Anharmonic zero-point energy of singlet HSiCl

In dimensionless normal coordinates q ∈ ℝ³, without rotational and Coriolis terms, model singlet HSiCl by H = Σωᵢ(pᵢ² + qᵢ²)/2 + V₃ + V₄ + 0.5Σqᵢ⁶, with pᵢ = −i∂ᵢ. In cm⁻¹, ω₁ = 2003 (Si–H stretch), ω₂ = 809 (bend) and ω₃ = 504 (Si–Cl stretch), and

V₃ = −208q₁³ − 29q₁²q₂ + 132q₁q₂² − 19q₂³ − 24q₂²q₃ − 25q₃³,
V₄ = 28q₁⁴ − 75q₁²q₂² − 0.45q₁²q₃² + 6.3q₂⁴ + 1.5q₂²q₃² + 1.7q₃⁴.

These are the leading terms, rounded, of a fit to B3LYP/def2-TZVPP gradients, and the sextic wall is added by hand. Bound the lowest eigenvalue E. All claims are about this model, not about experiment.

Bounds, including any figure marked "at least", are rounded outwards (lower ones down, upper ones up), and the threshold for t is rounded up. Widths and percentages come from the printed numbers.

The wall is needed. Without it, the potential along q = t(1, 1, 0) is 1406t² − 124t³ − 40.7t⁴, negative beyond t = 4.55, so a wave packet moved out there has arbitrarily low energy.

The harmonic ground state has energy 1658, plus ¾(28 + 6.3 + 1.7) + ¼(−75 − 0.45 + 1.5) = 8.5125 from V₄ and 2.8125 from the wall. So E ≤ 1669.325. At second order, V₃'s mean slopes lower this by 246²/4006 + 43²/1618 + 49.5²/1008 = 18.68, and its three-quantum states by 7.14 (5.40 from q₁³). The result, 1643.51, is no bound.

For polynomials Wᵢ(q), ‖(∂ᵢ + Wᵢ)ψ‖² ≥ 0 says that pᵢ² ≥ ∂ᵢWᵢ − Wᵢ². So E ≥ L if the potential plus Σωᵢ(∂ᵢWᵢ − Wᵢ²)/2 − L is a sum of squares. A semidefinite program finds W and a Gram matrix of size 20, which are then made exact and checked. The slack is the distance from L to the best upper bound, 1644.61, relative to the 24.7 by which the harmonic state lies above that.

terms in Wᵢ | coefficients | L | slack | time
linear | 12 | 1050.6 | 2400% | 100 ms
linear, and qᵢ², qᵢ³ | 18 | 1528.1 | 472% | 80 ms
any quadratic (without qᵢ³) | 30 | 1347.0 | 1200% | 100 ms
cubic in qᵢ and one other mode | 48 | 1641.4 | 13% | 100 ms
any cubic | 60 | 1641.5 | 13% | 200 ms

Ritz's method gives E ≤ 1651.13 with up to 2 quanta (10 states), 1644.68 with up to 4 quanta (35 states), 1644.62 with up to 6 quanta (84 states) and 1644.61 with up to 14 quanta (680 states).

The last certificate's largest terms are

W₁ ≈ 0.995q₁ − 0.102q₁² − 0.086 + 0.031q₂² − 0.019q₁q₂²
W₂ ≈ 0.993q₂ + 0.084q₁q₂ − 0.044q₁²q₂ − 0.037 − 0.023q₂²
W₃ ≈ 1.003q₃ − 0.066 − 0.049q₃² − 0.012q₂² + 0.005q₃³

To first order, −208q₁³ calls for 3·(−208)/6009 = −0.10 as the coefficient of q₁² in W₁; the optimum has −0.10. The dual program is a relaxation: it minimizes the energy over moments of q that obey just these inequalities. The next table gives the fall in L when one Wᵢ alone is kept linear, and uncertified moments for linear W / cubic W / the best Ritz state.

mode | loss | ⟨q⟩ | ⟨q²⟩ | ⟨q⁴⟩
1 (2003) | 290 | 0.027 / 0.124 / 0.121 | 0.816 / 0.536 / 0.530 | 18.44 / 0.76 / 0.87
2 (809) | 27 | 0.160 / 0.056 / 0.056 | 1.076 / 0.512 / 0.510 | 27.15 / 0.80 / 0.78
3 (504) | 16 | 0.085 / 0.096 / 0.095 | 0.576 / 0.510 / 0.507 | 2.41 / 0.78 / 0.77

Of the first row's slack, the second row (one-mode terms) removes 80%, and the fourth (those and pairs of modes) 99.46%. For this model of singlet HSiCl, 1641.5 ≤ E ≤ 1644.61, a width of 0.19% of E. The harmonic value 1658 is too high by at least 13, and the second-order one is not excluded. With the wall raised from 0.5, the same methods give [1645.8, 1650.8] (width 5.0) at 1.5 and [1658, 1670] (width 12) at 5.

Gaps and ratios use the printed bounds unless stated. Intermediate decimals and uncertified values are each rounded from full precision. The final lower bound is the row 'any cubic', and needs its whole certificate, not just the terms printed.